Building Bazley's bound for ¹Σg⁺, ³Σu⁺ and ¹Σu⁺ in Li₂H₂⁶⁺ (line with spacings R, 2R and R, R = 1.25 bohr)

Two electrons move in the continuum around fixed nuclei: H(1), Li(1), Li(2) and H(2) lie on a line in that order, with spacings R, 2R and R, where R = 1.25. In atomic units Ĥ = h₁ + h₂ + 1/r₁₂, with h = −∇²/2 − 1/r_H(1) − 3/r_Li(1) − 3/r_Li(2) − 1/r_H(2). Energies omit the nuclear repulsion, 2·3/1.25 + 9/2.5 + 2·3/3.75 + 1/5 = 10.2. The point group is D∞h, of whose rotations about the z axis only multiples of 45° are used to sort the states. In each of the sectors ¹Σg⁺ (totally symmetric), ³Σu⁺ (transforming like z) and ¹Σu⁺, the levels are E₀ ≤ E₁ ≤ …, with each multiplet counted once. Which configurations carry the lower bound on E₀?

Bounds are rounded outwards (lower ones down, upper ones up), and M's diagonal is rounded up with a margin. Gaps and percentages come from the printed numbers.

The states of h below −1.67 are counted by the eigenvalues above 1 of its Birman–Schwinger kernel. Expanding that in 2024 Sturmians, with a bound on the rest, shows that eigenvalue number 24 is at most 0.98, so there are only 23: 5×σg + 4×σu + 3×πu + 2×πg + δg + δu. Gaussian orbitals |i⟩ approximate those, and 2×σu + 2×σg + πu + πg more, marked °, allow for correlation. Bounds on their residuals prove h ≥ Σ eᵢ|i⟩⟨i| − 1.67(1 − P), where P projects on all 31. These are the main ones used below, with their radius about the centre of charge, their mean inverse distance from each kind of centre (which shows where they sit) and their e:

orbital | √⟨r²⟩ | ⟨1/r_H(1)⟩ | ⟨1/r_Li(1)⟩ | e
1σg | 1.37 | 0.53 | 1.69 | −6.796
1σu | 1.39 | 0.54 | 1.72 | −6.753
2σg | 1.62 | 0.57 | 0.72 | −3.682
2σu | 2.46 | 0.83 | 0.64 | −3.316
3σg | 2.3 | 0.62 | 0.70 | −3.170
3σu | 2.2 | 0.43 | 0.62 | −2.373
4σg | 2.5 | 0.46 | 0.49 | −2.245
4σu | 3.7 | 0.41 | 0.40 | −1.754
5σg | 3.8 | 0.36 | 0.37 | −1.750
5σu° | 2.2 | 0.47 | 1.13 | −1.389
6σg° | 2.0 | 0.53 | 0.98 | −1.203
7σg° | 2.6 | 0.57 | 1.35 | −0.731
6σu° | 2.7 | 0.63 | 1.09 | −0.400

Without repulsion a configuration has its bare energy, the sum of its e. A state with an electron outside P is only known to lie above −6.796 − 1.67 = −8.466, a ceiling on every bound from these orbitals. Bazley's projection restores part of the repulsion: by Cauchy–Schwarz, 1/r₁₂ is at least the operator that is (Q r₁₂ Q)⁻¹ on a set Q of configurations and 0 elsewhere, so that replacement lowers every level. A bound is set either by an eigenvalue of the matrix inside Q or by something left outside. Q starts from the lowest configuration. Each later step adds the lowest one outside if that holds the bound down, and otherwise the one that gains most at that step. The first few give a certificate: with their bare energies D on a diagonal and a rounded matrix M ≥ Q r₁₂ Q, completing squares in D + M⁻¹ − x leaves as many negative ones as there are eigenvalues below x. That is done with the exact M⁻¹ and shown rounded, without terms under 0.0005, and rounding M and x can leave it a little below the table's row for the same configurations. The conclusions use each table's last row, and not these short certificates.

¹Σg⁺ has 7·8/2 (σg⊗σg) + 6·7/2 (σu⊗σu) + 4·5/2 (πu⊗πu) + 3·4/2 (πg⊗πg) + 1·2/2 (δg⊗δg) + 1·2/2 (δu⊗δu) = 67 configurations. From above, 128 correlated Gaussians give −13.1420, which leaves 0.4500 to recover from bare (1σg)².

added to Q | its bare energy | bound set by | E₀ ≥ | recovered
(1σg)² | −6.796 − 6.796 = −13.592 | (1σu)² | −13.506 | 19.1%
(1σu)² | −6.753 − 6.753 = −13.506 | Q's matrix | −13.166 | 94.7%
1σg 2σg | −6.796 − 3.682 = −10.478 | Q's matrix | −13.160 | 96.0%
1σu 2σu | −6.753 − 3.316 = −10.069 | Q's matrix | −13.159 | 96.2%
1σg 4σg | −6.796 − 2.245 = −9.041 | Q's matrix | −13.158 | 96.4%
1σg 6σg° | −6.796 − 1.203 = −7.999 | Q's matrix | −13.157 | 96.7%
1σg 5σg | −6.796 − 1.750 = −8.546 | Q's matrix | −13.157 | 96.7%
all 67 |  | Q's matrix | −13.155 | 97.1%

For the first three, with x = −13.16:

rows of M | rows of M⁻¹, to four decimals | diagonal of D + M⁻¹ − x
1.656  −0.933  0.164 | 0.8816  0.4918  −0.0063 | 0.4496
−0.933  1.669  −0.270 | 0.4918  0.8879  0.0855 | 0.5419
0.164  −0.270  1.861 | −0.0063  0.0855  0.5503 | 3.2323

The quadratic form is about 3.232(v₃ − 0.002v₁ + 0.026v₂)² + 0.540(v₂ + 0.912v₁)² + 0.0011v₁². Outside Q nothing is below 1σu 2σu at −10.069, so E₀ ≥ −13.16. Ignoring everything outside Q, (1σg)² alone, with its own ⟨r₁₂⟩, would give the false −13.592 + 1/1.655 ≈ −12.988. Using only M's diagonal would give −12.988, which is 0.1540 above the upper bound.

³Σu⁺ has 7·6 (σg⊗σu) + 4·3 (πu⊗πg) + 1·1 (δg⊗δu) = 55 configurations. From above, 128 correlated Gaussians give −13.1404, which leaves 0.4086 to recover from bare 1σg 1σu.

added to Q | its bare energy | bound set by | E₀ ≥ | recovered
1σg 1σu | −6.796 − 6.753 = −13.549 | Q's matrix | −13.164 | 94.2%
1σu 2σg | −6.753 − 3.682 = −10.435 | Q's matrix | −13.158 | 95.7%
1σg 2σu | −6.796 − 3.316 = −10.112 | Q's matrix | −13.157 | 95.9%
1σu 4σg | −6.753 − 2.245 = −8.998 | Q's matrix | −13.156 | 96.2%
1σu 6σg° | −6.753 − 1.203 = −7.956 | Q's matrix | −13.155 | 96.4%
1σg 4σu | −6.796 − 1.754 = −8.550 | Q's matrix | −13.154 | 96.7%
1σg 5σu° | −6.796 − 1.389 = −8.185 | Q's matrix | −13.154 | 96.7%
all 55 |  | Q's matrix | −13.153 | 96.9%

For the first three, with x = −13.157:

rows of M | rows of M⁻¹, to four decimals | diagonal of D + M⁻¹ − x
2.596  −0.304  0.240 | 0.3937  0.0535  −0.0242 | 0.0017
−0.304  1.960  −0.616 | 0.0535  0.5595  0.1304 | 3.2815
0.240  −0.616  2.545 | −0.0242  0.1304  0.4268 | 3.4718

The quadratic form is about 3.472(v₃ − 0.007v₁ + 0.038v₂)² + 3.277(v₂ + 0.017v₁)² + 0.0006v₁². Outside Q nothing is below 1σu 3σg at −9.923, so E₀ ≥ −13.157.

¹Σu⁺ has 7·6 (σg⊗σu) + 4·3 (πu⊗πg) + 1·1 (δg⊗δu) = 55 configurations. From above, 256 correlated Gaussians give −11.8197, which leaves 1.7293 to recover from bare 1σg 1σu.

added to Q | its bare energy | bound set by | E₀ ≥ | recovered
1σg 1σu | −6.796 − 6.753 = −13.549 | Q's matrix | −12.178 | 79.3%
1σu 3σg | −6.753 − 3.170 = −9.923 | Q's matrix | −12.155 | 80.6%
1σg 2σu | −6.796 − 3.316 = −10.112 | Q's matrix | −12.134 | 81.8%
1σg 3σu | −6.796 − 2.373 = −9.169 | Q's matrix | −12.124 | 82.4%
1σg 5σu° | −6.796 − 1.389 = −8.185 | Q's matrix | −12.111 | 83.2%
1σu 7σg° | −6.753 − 0.731 = −7.484 | Q's matrix | −12.102 | 83.7%
1σg 6σu° | −6.796 − 0.400 = −7.196 | Q's matrix | −12.084 | 84.7%
all 55 |  | Q's matrix | −11.988 | 90.3%

For the first three, with x = −12.136:

rows of M | rows of M⁻¹, to four decimals | diagonal of D + M⁻¹ − x
0.730  −0.183  −0.118 | 1.4268  0.1505  0.1189 | 0.0138
−0.183  2.408  −0.852 | 0.1505  0.4882  0.1738 | 2.7012
−0.118  −0.852  2.495 | 0.1189  0.1738  0.4658 | 2.4898

The quadratic form is about 2.701(v₂ + 0.056v₁ + 0.064v₃)² + 2.479(v₃ + 0.044v₁)² + 0.0006v₁². Outside Q nothing is below 1σu 2σg at −10.435, so E₀ ≥ −12.136, against the table's −12.134.

Taking out of the full Q every configuration with an orbital of one symmetry lowers the bounds by:

orbitals | ¹Σg⁺ | ³Σu⁺ | ¹Σu⁺
σg | 0.437 (to bare (1σg)²) | 0.396 (to bare 1σg 1σu) | 1.561 (to bare 1σg 1σu)
σu | 0.351 (to bare (1σu)²) | 0.396 (to bare 1σg 1σu) | 1.561 (to bare 1σg 1σu)
πu | under 0.001 | under 0.001 | 0.035
πg | under 0.001 | under 0.001 | 0.035
δg | under 0.001 | under 0.001 | under 0.001
δu | under 0.001 | under 0.001 | under 0.001

The full bounds took 24 s. In the vector that attains each (uncertified), the slack comes from the projected repulsion and from replacing h by e. Those two parts reach from the unrounded bound up to that vector's own true energy, and so need not add up to the gap to the Gaussians' upper bound. That gap is also given relative to the ionization energy (the ion's ground energy, from a separate trial function, less this level's upper bound: −6.791 + 13.142 = 6.351 for ¹Σg⁺, −6.791 + 13.140 = 6.349 for ³Σu⁺, −6.791 + 11.819 = 5.028 for ¹Σu⁺).

sector | leading weights | true − projected repulsion | ⟨h₁ + h₂⟩ − bare | gap
¹Σg⁺ | (1σg)² 0.540, (1σu)² 0.458, 1σg 2σg 0.00030 | 0.3989 − 0.3970 = 0.0019 | 0.0105 | 0.0130 (0.20%)
³Σu⁺ | 1σg 1σu 0.999, 1σu 2σg 0.00029 | 0.3968 − 0.3952 = 0.0016 | 0.0105 | 0.0126 (0.20%)
¹Σu⁺ | 1σg 1σu 0.982, 1σu 3σg 0.0068, 1σg 2σu 0.0029 | 1.6685 − 1.4892 = 0.1793 | 0.0150 | 0.1683 (3.3%)